Exactly solvable pieces for the SU(3) Heisenberg model on the line graph of the Cairo pentagonal lattice, J = (1, 1/2, 1/2, 1)

SU(3) spins, each with three colours, sit on the infinite line graph of the Cairo pentagonal lattice (a site on each of its bonds, with two sites joined if those bonds meet). Its 2D cell has ten sites (A1 to A8, B1, B2), and B2(−1,0) is B2 shifted by (−1,0) cells. Each cell's 24 bonds form four symmetry classes:
class 1, J₁ = 1: A1–A5, A1–A8, A2–A3, A2–A6, A3–A4, A4–A6, A5–A7, A7–A8 (making squares)
class 2, J₂ = 1/2: A1–A7, A2–A4, A3–A6, A5–A8 (making dimers)
class 3, J₃ = 1/2: A1–B1, A2–B1, A3–B2(−1,0), A4–B1(0,−1), A5–B2, A6–B2, A7–B1(1,0), A8–B2(0,1) (making four-arm stars)
class 4, J₄ = 1: A1–A2, A3–A5(−1,0), A4–A7(−1,−1), A6–A8(0,−1) (making dimers)
H = Σ J Pᵢⱼ counts each bond once, and Pᵢⱼ swaps two sites' colours. Bound the ground-state energy per site, e.

Decimal bounds are rounded outwards (lower ones down, upper ones up). Gaps and percentages come from the printed numbers.

Let pₖ be the mean of ⟨P⟩ over class k. The classes have 4/5, 2/5, 4/5 and 2/5 bonds per site, so e = (4/5)p₁ + (1/5)p₂ + (2/5)p₃ + (2/5)p₄. An operator inequality on a small piece, averaged over its symmetry copies, constrains p₁, p₂, p₃ and p₄ in any state. Minimizing e under such constraints gives a lower bound. A piece's sites are numbered as listed. The sum C of all swaps within a set equals Σ (column − row) over the boxes of its Young diagram, which has at most three rows, and subsets' diagrams combine by the Littlewood–Richardson rule. Diagrams are given by row lengths, in the order of the C terms.

Single bonds allow −1 ≤ p₁, p₂, p₃, p₄ ≤ 1, so e ≥ −9/5, with the optimum p = (−1, −1, −1, −1).

Stars.
(a) On the four-arm star {A1, A2, A5, A8, B1}, P₁₂+P₁₃+P₁₄+P₁₅ = C(1…5) − C(2…5) has minimum −2, at [2,2,1] [2,2] (C = −2, 0) and [3,1,1] [3,1] (C = 0, 2), and next −1, at [4,1] [4] (C = 5, 6). Its bonds 1–3, 1–4 (class 1), 1–5 (class 3) and 1–2 (class 4) give 2p₁ + p₃ + p₄ ≥ −2, which the last optimum's −4 violates.
(b) On the five-arm star {A1, A2, A5, A7, A8, B1}, P₁₂+P₁₃+P₁₄+P₁₅+P₁₆ = C(1…6) − C(2…6) has minimum −2, at [3,2,1] [3,2] (C = 0, 2) and [4,1,1] [4,1] (C = 3, 5), and next −1, for example at [2³] [2,2,1] (C = −3, −2). Its bonds 1–3, 1–5 (class 1), 1–4 (class 2), 1–6 (class 3) and 1–2 (class 4) give 2p₁ + p₂ + p₃ + p₄ ≥ −2, which the last optimum's −5 violates.
By (a) and (b), e = (1/5)(2p₁ + p₃ + p₄) + (1/5)(2p₁ + p₂ + p₃ + p₄) ≥ −2/5 − 2/5 = −4/5, now at p = (−1/4, 0, −1/2, −1).

Simplices.
(c) On the tetrahedron {A1, A5, A7, A8}, P₁₂+P₁₃+P₁₄+P₂₃+P₂₄+P₃₄ = C(1…4) has minimum −2, at [2,1,1], and next 0, at [2,2]. Its bonds 1–2, 1–4, 2–3, 3–4 (class 1) and 1–3, 2–4 (class 2) give 4p₁ + 2p₂ ≥ −2, which the last optimum's −1 satisfies.
They gain nothing, as p = (−1/4, 0, −1/2, −1) still satisfies both inequalities kept for these pieces. The other is 2p₃ + p₄ ≥ −3, from equal weights on the triangle {A1, A2, B1}.

Complete multipartite pieces.
(d) On the square {A1, A5, A7, A8} (opposite corners first), P₁₃+P₁₄+P₂₃+P₂₄ = C(1…4) − C(3,4) − C(1,2) has minimum −2, at [2,1,1] [2] [1,1] (C = −2, 1, −1) and [2,2] [2] [2] (C = 0, 1, 1), up to swapping like groups of sites, and next 0, for example at [2,1,1] [1,1] [1,1] (C = −2, −1, −1). Its bonds 1–4, 2–3 (class 1) and 1–3, 2–4 (class 2) give 2p₁ + 2p₂ ≥ −2, which the last optimum's −1/2 satisfies.
They gain nothing, as p = (−1/4, 0, −1/2, −1) still satisfies both inequalities kept for these pieces. The other is 4p₁ ≥ −2, from equal weights on the square {A1, A7, A5, A8} (opposite corners first).

Pieces with weighted inner bonds gain nothing, as p = (−1/4, 0, −1/2, −1) still satisfies all 52 inequalities kept for these pieces, which aren't listed here.

Trial states give upper bounds.
A group of n sites, antisymmetrized in n colours, has P = −1 inside. Between groups of n and m sites with s colours in common, ⟨P⟩ = s/(nm).
Colour {A1, A8} with 1,2, {A2, A6} with 1,3, {A3, A5(−1,0), B2(−1,0)} with 1,2,3 and {A4, B1(0,−1), A7(−1,−1)} with 1,2,3, and repeat in every cell. Then p₁ = (2 × (−1) + 6 × 1/3)/8 = 0, p₂ = 1/3, p₃ = (4 × (−1) + 4 × 1/3)/8 = −1/3 and p₄ = (2 × (−1) + 2 × 1/4)/4 = −3/8, so e ≤ −13/60 < −0.2166.
Random colours have e = 3/5, and the trial state gains 49/60 on that.

Each row keeps the pieces above it, except in the last column. Gaps run from the exact fractions above to the −13/60 of the trial state, relative to that gain.
pieces added | inequalities kept for these pieces (the strongest for each left side) | e ≥ | gap | e ≥ from these and single bonds
single bonds | 8 | −1.8000 | 194% | −1.8000
stars | 20 | −0.8000 | 71% | −0.8000
simplices | 2 | −0.8000 | 71% | −1.4000
complete multipartite pieces | 2 | −0.8000 | 71% | −1.3000
pieces with weighted inner bonds | 52 | −0.8000 | 71% | −1.0000
The last column also rests on:
  4p₁ + p₂ + p₃ + p₄ ≥ −3, from weights 1 (1–2, 1–3, 1–4, 1–5, 1–6, 4–5, 4–6) on the 6-site piece {A1, A2, B1, A7, A5, A8}
  for simplices, e = (2/5)p₁ + (2/5)p₃ + (2/5)p₄ + (1/10)(4p₁ + 2p₂) ≥ −2/5 − 2/5 − 2/5 − 1/5 = −7/5
  for complete multipartite pieces, e = (2/5)p₃ + (2/5)p₄ + (1/10)(2p₁ + 2p₂) + (3/20)(4p₁) ≥ −2/5 − 2/5 − 1/5 − 3/10 = −13/10
  for pieces with weighted inner bonds, e = (1/5)p₃ + (1/5)p₄ + (1/5)(4p₁ + p₂ + p₃ + p₄) ≥ −1/5 − 1/5 − 3/5 = −1
Of the inequalities kept in all rows together, 69 aren't printed above, as no bound in the table needs them.

So −0.8000 ≤ e ≤ −0.2166. The trial state leaves slack 31/24 in (a) and 13/8 in (b). Multiplied by 1/5 and 1/5, that is 44% and 56% of the gap of 7/12. With e ≤ −13/60, single bonds and the lettered inequalities force p₁ ≤ 0.980.

Varying J₄ alone also uses:
  4p₃ ≥ −2, from equal weights on the four-arm star {B1, A1, A2, A4(0,1), A7(−1,0)}
  4p₁ ≥ −2, as above
  10p₁ + 5p₂ + 3p₄ ≥ −6, from weights 3 (1–2, 1–3, 1–4, 1–5) and 2 (3–4, 3–5, 4–5) on the 5-site piece {A1, A2, A5, A7, A8}
  10p₁ + 5p₂ + 3p₃ ≥ −6, from weights 3 (1–2, 1–3, 1–4, 1–5) and 2 (3–4, 3–5, 4–5) on the 5-site piece {A1, B1, A5, A7, A8}
The bound is then a broken line:
J₄ | optimal p | e ≥
0 to 4/5 | (−1/2, 1/10, −1/2, −1/2) | −29/50 − (1/5)J₄
4/5 to 1 | (−3/8, 0, −1/2, −3/4) | −1/2 − (3/10)J₄
1 to 2 | (−1/4, 0, −1/2, −1) | −2/5 − (2/5)J₄